An electron in an island with two mirror planes and 8 facets

In nm, the crystal is cut out by z ≥ 0, y ≤ 5, z ≤ 3, x + z ≤ 7 and y + z ≤ 6, with their images under sign changes of x and y. Bound the lowest eigenvalue λ of the continuum −∇² with hard walls, and the confinement energy 38.1λ/m meV for an effective mass of m = 0.1 electron masses.

Bounds are rounded outwards (lower ones down, upper ones up). Gaps, percentages and energies in meV come from the printed bounds.

facet | copies | corners | area | distance from (0, 0, 2) | copies×area/distance
z = 0 | 1 | (−7, −5, 0), (7, −5, 0), (7, 5, 0), (−7, 5, 0) | 140 | 2 | 70
y = 5 | 2 | (−7, 5, 0), (−6, 5, 1), (6, 5, 1), (7, 5, 0) | 13 | 5 | 26/5
z = 3 | 1 | (−4, −3, 3), (4, −3, 3), (4, 3, 3), (−4, 3, 3) | 48 | 1 | 48
x + z = 7 | 2 | (6, −5, 1), (7, −5, 0), (7, 5, 0), (6, 5, 1), (4, 3, 3), (4, −3, 3) | 26√2 | 5√2/2 | 104/5
y + z = 6 | 2 | (−6, 5, 1), (−4, 3, 3), (4, 3, 3), (6, 5, 1) | 20√2 | 2√2 | 20

The volume is 280/3 + 130/3 + 16 + 260/3 + 160/3 = 878/3, and a ball of that volume has a lower level (Faber–Krahn), so λ ≥ 0.5818. A trial state that is constant on scaled copies of the surface gives λ ≤ π²Σ(area/distance)/(3×volume) ≈ π²×164.00/(3×292.67), at most 1.844.

The section at height z has the area S = 140 − 20z for 0 ≤ z ≤ 1 and 168 − 52z + 4z² for 1 ≤ z ≤ 3. By Faber–Krahn in the plane it costs at least V = (2.4048255…)²π/S, so the lowest level of −f″ + Vf is a lower bound. With each slab's least V, integrate −f″ + Vf = 1.27f downwards from f(3) = 0:

down to z | largest S | V ≥ | −f′/f
2.8 | 53.76 | 0.337 | 4.94
2.6 | 59.84 | 0.303 | 2.37
2.4 | 66.24 | 0.274 | 1.46
2.2 | 72.96 | 0.249 | 0.970
2 | 80.00 | 0.227 | 0.634
1.8 | 87.36 | 0.207 | 0.370
1.6 | 95.04 | 0.191 | 0.141
1.4 | 103.0 | 0.176 | −0.079
1.2 | 111.4 | 0.163 | −0.309
1 | 120.0 | 0.151 | −0.572
0.8 | 124.0 | 0.146 | −0.905
0.6 | 128.0 | 0.141 | −1.39
0.4 | 132.0 | 0.137 | −2.26
0.2 | 136.0 | 0.133 | −4.59
0 | 140.0 | 0.129 | −72

With no node, λ ≥ 1.27. Among states even under x → −x and y → −y, Liu's Crouzeix–Raviart bound (11827 faces) puts the first two levels above 1.14 and 1.64. Given the second, Lehmann–Goerisch turns each Ritz upper bound into a lower one, here with polynomials on 76 tetrahedra:

degree | functions | lower | upper | gap/upper | time
2 | 91 | 1.22 | 1.38 | 12% | 30 ms
3 | 316 | 1.3375 | 1.3449 | 0.55% | 50 ms
4 | 762 | 1.34284 | 1.34374 | 0.067% | 0.1 s
6 | 2621 | 1.34350 | 1.34361 | 0.0082% | 0.5 s

With 1.34350 ≤ λ ≤ 1.34361, the energy is 511.873 to 511.916 meV, of which Faber–Krahn proves 43% and the slices 95%. The lowest level that is odd under x → −x lies in [1.6280, 1.6301], by the same method, so it is 108.35 to 109.20 meV higher. The lowest level that is odd under y → −y lies in [1.7780, 1.7847], by the same method, so it is 165.5 to 168.1 meV higher.